Ising model on the flattened diamond lattice, with J₁, J₂ and J₅

The infinite flattened diamond lattice has sites (0,0,0), (1,1,1), repeated with periods (0,0,4), (2,0,2) and (0,2,2), with metric R² = 7x² + 7y² + z². Each site has a spin σ = ±1, and H = Σ J σᵢσⱼ, counting each pair once, with couplings labelled by symmetry class.

class | R² | example | pairs per site
1 | 15 | (0,0,0) to (1,1,1) | 2
2 | 16 | (0,0,0) to (0,0,4) | 1
5 | 39 | (0,0,0) to (1,1,5) | 2

Bound the ground-state energy per site, E₀, for (J₁, J₂, J₅) = (−3, 1, 1), (6, 6, 1) and (1, −1, −1).

With spatial averages C = ⟨σᵢσⱼ⟩, the energy per site is E = 2J₁C₁ + J₂C₂ + 2J₅C₅. An inequality that holds in every state of a small cluster can be averaged over all the cluster's symmetry images. That makes it a linear constraint on these moments in any configuration, periodic or not. Below, a, b, c, … are the values on a cluster's sites, in order, and brackets give the classes of their pairs. Each step adds a constraint that the last optimum violates, and minimizes E again. The steps were picked from a wider search, with the final certificate known.

For (−3, 1, 1), E = −6C₁ + C₂ + 2C₅. Term by term, E ≥ −9 at the moments (C₁, C₂, C₅) = (1, −1, −1).
On the 5-site cluster a (0,0,4), b (1,−1,3), c (2,0,2), d (1,1,1), e (0,0,0) [ab, bc, cd, de in class 1; ea in 2], one of a = b, b = c, c = d, d = e, e ≠ a must fail. Their failure rates obey 4(1 − C₁)/2 + (1 + C₂)/2 ≥ 1, or L₁ = 3 − 4C₁ + C₂ ≥ 0. It was −2 at the last optimum; now linear programming gives E ≥ −7 at (1, 1, −1).
On the triangle a (0,0,−4), b (0,0,0), c (1,1,1) [bc in 1; ab in 2; ac in 5], ⟨(a−b+c)²⟩ = 3 − 2C₁ − 2C₂ + 2C₅ ≥ 1, as the sum is odd, so L₂ = 1 − C₁ − C₂ + C₅ ≥ 0. It was −2; now E ≥ −31/5 at (3/5, −3/5, −1).
The certificate is E + 31/5 = (7/5)L₁ + (2/5)L₂ + (8/5)(1 + C₅), in which no term is negative. From above, a search of periodic cells suggests σ = −1 only where z ≡ 0, 1, 2, 3, 4 mod 10 (10-site cell). Per cell 4 of 20, 8 of 10 and 20 of 20 pairs are antiparallel, which matches the optimum, so E₀ = −31/5.
Relative to the ordering energy (a uniformly random configuration’s energy minus this one’s), 31/5, the gap went 45%, 13%, 0, and dropping one constraint reopens it to 45% (L₁) or 13% (L₂). For general couplings the multipliers are (J₂ − 2J₁)/5 on L₁, (−2J₁ − 4J₂)/5 on L₂ and (2J₁ + 4J₂ + 10J₅)/5 on (1 + C₅). Varying J₂ alone, the proof holds for −1 ≤ J₂ ≤ 3/2. Below −1 the structure is beaten by σ = +1 everywhere, with moments (1, 1, 1).

For (6, 6, 1), E = 12C₁ + 6C₂ + 2C₅. With L₁ and L₂, E ≥ −20 at (−1, −1, −1).
On the sites of L₂, (a+b+c)² ≥ 1 gives L₃ = 1 + C₁ + C₂ + C₅ ≥ 0. It was −2; now E ≥ −16 at (−1, −1, 1).
On a (1,−1,3), b (0,0,4), c (0,0,0), d (1,1,1), e (2,0,2) [ab, cd, de, ea in 1; bc in 2], one of a ≠ b, b ≠ c, c ≠ d, d ≠ e, e ≠ a must fail. Their failure rates obey 4(1 + C₁)/2 + (1 + C₂)/2 ≥ 1, or L₄ = 3 + 4C₁ + C₂ ≥ 0. It was −2; now E ≥ −11 at (−1/2, −1, 1/2).
The certificate is E + 11 = 2L₃ + (5/2)L₄ + (3/2)(1 + C₂). Take σ = −1 only where x + y − z ≡ 0, 5 mod 8 (4-site cell). Per cell 6 of 8, 4 of 4 and 2 of 8 pairs are antiparallel, which matches the optimum, so E₀ = −11.
Relative to the ordering energy, 11, the gap went 82%, 45%, 0, and dropping one constraint reopens it to 27% (L₃) or 45% (L₄). For general couplings the multipliers are 2J₅ on L₃, (J₁ − J₅)/2 on L₄ and (2J₂ − J₁ − 3J₅)/2 on (1 + C₂). Varying J₂ alone, the proof holds for J₂ ≥ 9/2. Below 9/2 the structure is beaten by σ = −1 only where x ≡ 1 mod 2 (2-site cell), with moments (−1, 1, −1).

For (1, −1, −1), E = 2C₁ − C₂ − 2C₅. With L₁ to L₄, E ≥ −5 at (−1, 1, 1).
On the sites of L₂, (b+c−a)² ≥ 1 gives L₅ = 1 + C₁ − C₂ − C₅ ≥ 0. It was −2; now E ≥ −13/5 at (−3/5, −3/5, 1).
The certificate is E + 13/5 = (1/5)L₄ + (6/5)L₅ + (4/5)(1 − C₅). Take σ = −1 only where z ≡ 0, 2 mod 5 (10-site cell). Per cell 16 of 20, 8 of 10 and 0 of 20 pairs are antiparallel, which matches the optimum, so E₀ = −13/5.
Relative to the ordering energy, 13/5, the gap went 92%, 0, and dropping one constraint reopens it to 15% (L₄) or 92% (L₅). As C₂ = −3/5 + (1/5)L₄ − (4/5)L₅ + (4/5)(1 − C₅), any configuration within ε of E₀ has −3/5 − (2/3)ε ≤ C₂ ≤ −3/5 + ε.

The searches whose results were kept took 0.6 s.